Squares of differential operators for a quartic dispersion

(a) On the line, with p = −i d/dx, let H = p⁴ + 4px²p + (1/2)x⁴ − x². Enclose E₀, the infimum of ⟨H⟩.
(b) As in (a), with H = p⁴ + 4px²p + 3x⁴ − x².
(c) As in (a), with H = p⁴ + 4px²p + 4x⁴ − x².

Bounds are rounded outwards (lower ones down, upper ones up). Gaps and percentages come from the rounded numbers as printed.

(a) H is real, so take ψ real. Products are reduced by parts: ∫fψψ′ = −½∫f′ψ², ∫fψ′ψ″ = −½∫f′ψ′² and ∫fψψ″ = ∫(½f″ψ² − fψ′²).

The squares
  ‖ψ″ − (7/10)x²ψ + ψ‖² = ⟨p⁴ + (7/5)px²p − 2p² + (49/100)x⁴ − (7/5)x² − 2/5⟩
  (1/100)‖x²ψ − 2ψ‖² = ⟨(1/100)x⁴ − (1/25)x² + 1/25⟩
  (13/5)‖xψ′‖² = ⟨(13/5)px²p⟩
  2‖ψ′ + (23/50)xψ‖² = ⟨2p² + (529/1250)x² − 23/25⟩
  (21/1250)‖xψ‖² = ⟨(21/1250)x²⟩
add up to ⟨H − 32/25⟩, so E₀ ≥ 32/25 = 1.28.

Mixing xψ′ into the squares does better:
  ‖ψ″ + (7/10)x²ψ + (23/10)xψ′ + ψ‖² = ⟨p⁴ + (389/100)px²p − (43/10)p² + (49/100)x⁴ − (343/100)x² + 1/10⟩
  (1/100)‖x²ψ − xψ′‖² = ⟨(1/100)px²p + (1/100)x⁴ + (3/100)x²⟩
  (1/10)‖xψ′ + ψ‖² = ⟨(1/10)px²p⟩
  (43/10)‖ψ′ + (32/43)xψ‖² = ⟨(43/10)p² + (512/215)x² − 16/5⟩
  (4/215)‖xψ‖² = ⟨(4/215)x²⟩
These add up to ⟨H − 31/10⟩, so E₀ ≥ 31/10 = 3.1.

The state e^(−x²/3) has ⟨p⁴⟩ = 1/3, ⟨px²p⟩ = 3/4, ⟨x⁴⟩ = 27/16 and ⟨x²⟩ = 3/4, so E₀ ≤ 1/3 + 3 + 27/32 − 3/4 = 329/96 < 3.43.

So 3.10 ≤ E₀ ≤ 3.43, a gap of 18% of the height above the least value of H's Weyl symbol (1.79). Numerically (uncertified) E₀ ≈ 3.292. On the same scale the lower bounds 1.28 and 3.10 miss it by 112% and 11%, and the upper by 7.7%.

(b) The squares
  ‖ψ″ − (43/25)x²ψ + (33/25)ψ‖² = ⟨p⁴ + (86/25)px²p − (66/25)p² + (1849/625)x⁴ − (2838/625)x² − 1061/625⟩
  (26/625)‖x²ψ − (31/26)ψ‖² = ⟨(26/625)x⁴ − (62/625)x² + 961/16250⟩
  (14/25)‖xψ′‖² = ⟨(14/25)px²p⟩
  (66/25)‖ψ′ + (7/6)xψ‖² = ⟨(66/25)p² + (539/150)x² − 77/25⟩
  (7/150)‖xψ‖² = ⟨(7/150)x²⟩
add up to ⟨H − 3067/650⟩, so E₀ ≥ 3067/650 > 4.718.

Mixing xψ′ into the squares does better:
  ‖ψ″ + (5/3)x²ψ + (8/3)xψ′ + (4/3)ψ‖² = ⟨p⁴ + (34/9)px²p − (16/3)p² + (25/9)x⁴ − (80/9)x² + 14/9⟩
  (2/9)‖x²ψ + xψ′ + (1/2)ψ‖² = ⟨(2/9)px²p + (2/9)x⁴ − (4/9)x² − 1/18⟩
  (16/3)‖ψ′ + (5/4)xψ‖² = ⟨(16/3)p² + (25/3)x² − 20/3⟩
These add up to ⟨H − 31/6⟩, so E₀ ≥ 31/6 > 5.166.

The state e^(−2x²/3) has ⟨p⁴⟩ = 4/3, ⟨px²p⟩ = 3/4, ⟨x⁴⟩ = 27/64 and ⟨x²⟩ = 3/8, so E₀ ≤ 4/3 + 3 + 81/64 − 3/8 = 1003/192 < 5.224.

So 5.166 ≤ E₀ ≤ 5.224, a gap of 1.8% of the height above the least value of H's Weyl symbol (3.29). Numerically (uncertified) E₀ ≈ 5.2080. On the same scale the lower bounds 4.718 and 5.166 miss it by 15% and 1.3%, and the upper by 0.49%.

(c) The squares
  ‖ψ″ − 2x²ψ + (4/3)ψ‖² = ⟨p⁴ + 4px²p − (8/3)p² + 4x⁴ − (16/3)x² − 20/9⟩
  (8/3)‖ψ′ + (5/4)xψ‖² = ⟨(8/3)p² + (25/6)x² − 10/3⟩
  (1/6)‖xψ‖² = ⟨(1/6)x²⟩
add up to ⟨H − 50/9⟩, so E₀ ≥ 50/9 > 5.555.

The state e^(−2x²/3) has ⟨p⁴⟩ = 4/3, ⟨px²p⟩ = 3/4, ⟨x⁴⟩ = 27/64 and ⟨x²⟩ = 3/8, so E₀ ≤ 4/3 + 3 + 27/16 − 3/8 = 271/48 < 5.646.

So 5.555 ≤ E₀ ≤ 5.646, a gap of 2.5% of the height above the least value of H's Weyl symbol (3.70). Numerically (uncertified) E₀ ≈ 5.6411. On the same scale the lower bound misses it by 2.3%, and the upper by 0.13%.